Cluster expansion of a lattice gas on the quartz net: how to share the energy among clusters

The infinite quartz net has sites (1,0,0), (0,1,1), (1,1,2), repeated with periods (2,0,0), (0,2,0) and (0,0,3), with metric R² = 2x² + 2xy + 2y² + z². Each site has an occupation n = 0 or 1, and H = Σ V nᵢnⱼ + Σ W nᵢnⱼnₖ − Σ μ nᵢ, counting each pair once, with couplings labelled by symmetry class. W acts on every image of the right triangle (1,0,0), (0,1,1), (1,1,2) (2 per site).

class | R² | example | pairs per site
1 | 3 | (1,0,0) to (0,1,1) | 2

Bound the ground-state energy per site, E₀, for (V₁, W, μ) = (6, 1, 21), (5, 2, 25) and (5, −2, 15).

With spatial averages θ = ⟨n⟩, P = ⟨nᵢnⱼ⟩ and T = ⟨nᵢnⱼnₖ⟩, the energy per site is E = 2V₁P₁ + 2WT − μθ. If a cluster's energy ε averages to E over its symmetry images, then E₀ ≥ min ε. Equal shares divide each coefficient by the number of such terms in the cluster. Optimized shares, from a linear program, move weight between terms that are congruent under the lattice's symmetries. Consistent marginals also allow differences of congruent products that are not in H, which average to zero too. Every bound is checked exactly on all states. The clusters need not be nested, and a site's letter also stands for its value.

sites | cluster | terms in θ, P₁, T | states up to symmetry
5 | a (1,0,0), b (−1,2,0), c (0,1,1), d (−1,1,2), e (1,1,2) | 5, 4, 2 | 14
6 | a (1,1,−1), b (1,0,0), c (1,2,0), d (0,1,1), e (2,1,1), f (1,1,2) | 6, 6, 4 | 24
8 | a (−1,−1,−1), b (1,1,−1), c (−1,0,0), d (1,0,0), e (0,−1,1), f (0,1,1), g (−1,−1,2), k (1,1,2) | 8, 6, 4 | 76
10 | a (0,1,−2), b (2,1,−2), c (1,1,−1), d (1,0,0), e (1,2,0), f (0,1,1), g (2,1,1), k (1,1,2), l (1,0,3), m (1,2,3) | 10, 10, 8 | 288
11 | a (1,1,−1), b (1,0,0), c (1,2,0), d (0,1,1), e (2,1,1), f (1,1,2), g (1,0,3), k (1,2,3), l (0,1,4), m (2,1,4), o (1,1,5) | 11, 12, 10 | 576

The 5-site cluster can be checked by hand. The table below lists its states up to symmetry, with their sums of the terms in θ, P₁, T, and their energies.
For (6, 1, 21), equal shares for (θ, P₁, T) are (−21/5, 3, 1), which gives ε₁ ≥ −84/5. Adding (63/40)(a + b + d + e) − (63/10)c, which averages to 0, gives ε₁′ ≥ −21/2.
For (5, 2, 25), equal shares are (−5, 5/2, 2), which gives ε₂ ≥ −20. Adding (5/3)(a + b + d + e) − (20/3)c, which averages to 0, gives ε₂′ ≥ −40/3.
For (5, −2, 15), equal shares are (−3, 5/2, −2), which gives ε₃ ≥ −12. Adding (3/4)(a + b + d + e) − 3c, which averages to 0, gives ε₃′ ≥ −9.

abcde | sums of its terms | 5ε₁ | 8ε₁′ | 2ε₂ | 6ε₂′ | 2ε₃ | 4ε₃′
00000 | 0, 0, 0 | 0 | 0 | 0 | 0 | 0 | 0
00001 | 1, 0, 0 | −21 | −21 | −10 | −20 | −6 | −9
00011 | 2, 0, 0 | −42 | −42 | −20 | −40 | −12 | −18
00100 | 1, 0, 0 | −21 | −84 | −10 | −70 | −6 | −24
00101 | 2, 1, 0 | −27 | −81 | −15 | −75 | −7 | −23
00111 | 3, 2, 0 | −33 | −78 | −20 | −80 | −8 | −22
01001 | 2, 0, 0 | −42 | −42 | −20 | −40 | −12 | −18
01010 | 2, 0, 0 | −42 | −42 | −20 | −40 | −12 | −18
01011 | 3, 0, 0 | −63 | −63 | −30 | −60 | −18 | −27
01101 | 3, 2, 0 | −33 | −78 | −20 | −80 | −8 | −22
01110 | 3, 2, 1 | −28 | −70 | −16 | −68 | −12 | −30
01111 | 4, 3, 1 | −34 | −67 | −21 | −73 | −13 | −29
11011 | 4, 0, 0 | −84 | −84 | −40 | −80 | −24 | −36
11111 | 5, 4, 2 | −35 | −56 | −22 | −66 | −18 | −36

For (6, 1, 21), take particles only where z ≡ 0 mod 2 (6-site cell, space group P6₄22). Its moments (θ, P₁, T) are (1/2, 0, 0), so E₀ ≤ −21/2. The table gives a lowest state of each cluster under equal shares, and its lower bounds. Gaps, in brackets, are relative to the ordering energy (a uniformly random configuration’s energy minus this one’s), −29/4 + 21/2 = 13/4. Consistent marginals gain nothing over optimized shares on these clusters. An entry “same” repeats the bound to its left.

sites | lowest state | equal | optimized
5 | 11011 | −84/5 (194%) | −21/2
6 | 011001 | −21/2 | same
8 | 11001111 | −47/4 (38%) | −21/2
10 | 1101111011 | −72/5 (120%) | −21/2
11 | 10011011001 | −126/11 (29%) | −21/2

So E₀ = −21/2. On 5 sites equal shares pick 11011, which, averaged over the cluster's symmetries, gives ⟨c⟩ = 0 but ⟨a⟩ = 1, although these are congruent.

For (5, 2, 25), take vacancies only where x + y ≡ 0 mod 2 (3-site cell, space group C222). Its moments are (2/3, 1/3, 0), so E₀ ≤ −40/3. Gaps, in brackets, are relative to the ordering energy, −19/2 + 40/3 = 23/6. Consistent marginals gain nothing over optimized shares on these clusters.

sites | lowest state | equal | optimized
5 | 11011 | −20 (174%) | −40/3
6 | 011110 | −40/3 | same
8 | 11001111 | −185/12 (54%) | −40/3
10 | 1101111011 | −18 (122%) | −40/3
11 | 01111011110 | −490/33 (40%) | −40/3

So E₀ = −40/3.

For (5, −2, 15), take the full lattice. Its moments are (1, 1, 1), so E₀ ≤ −9. Gaps, in brackets, are relative to the ordering energy, −11/2 + 9 = 7/2. Consistent marginals gain nothing over optimized shares on these clusters.

sites | lowest state | equal | optimized
5 | 11011 | −12 (86%) | −9
6 | 111111 | −9 | same
8 | 11111111 | −9 | same
10 | 1101111011 | −10 (29%) | −9
11 | 11111111111 | −9 | same

So E₀ = −9.

The linear programs for the two largest clusters took 0.08 s on 10 sites and 0.1 s on 11 sites.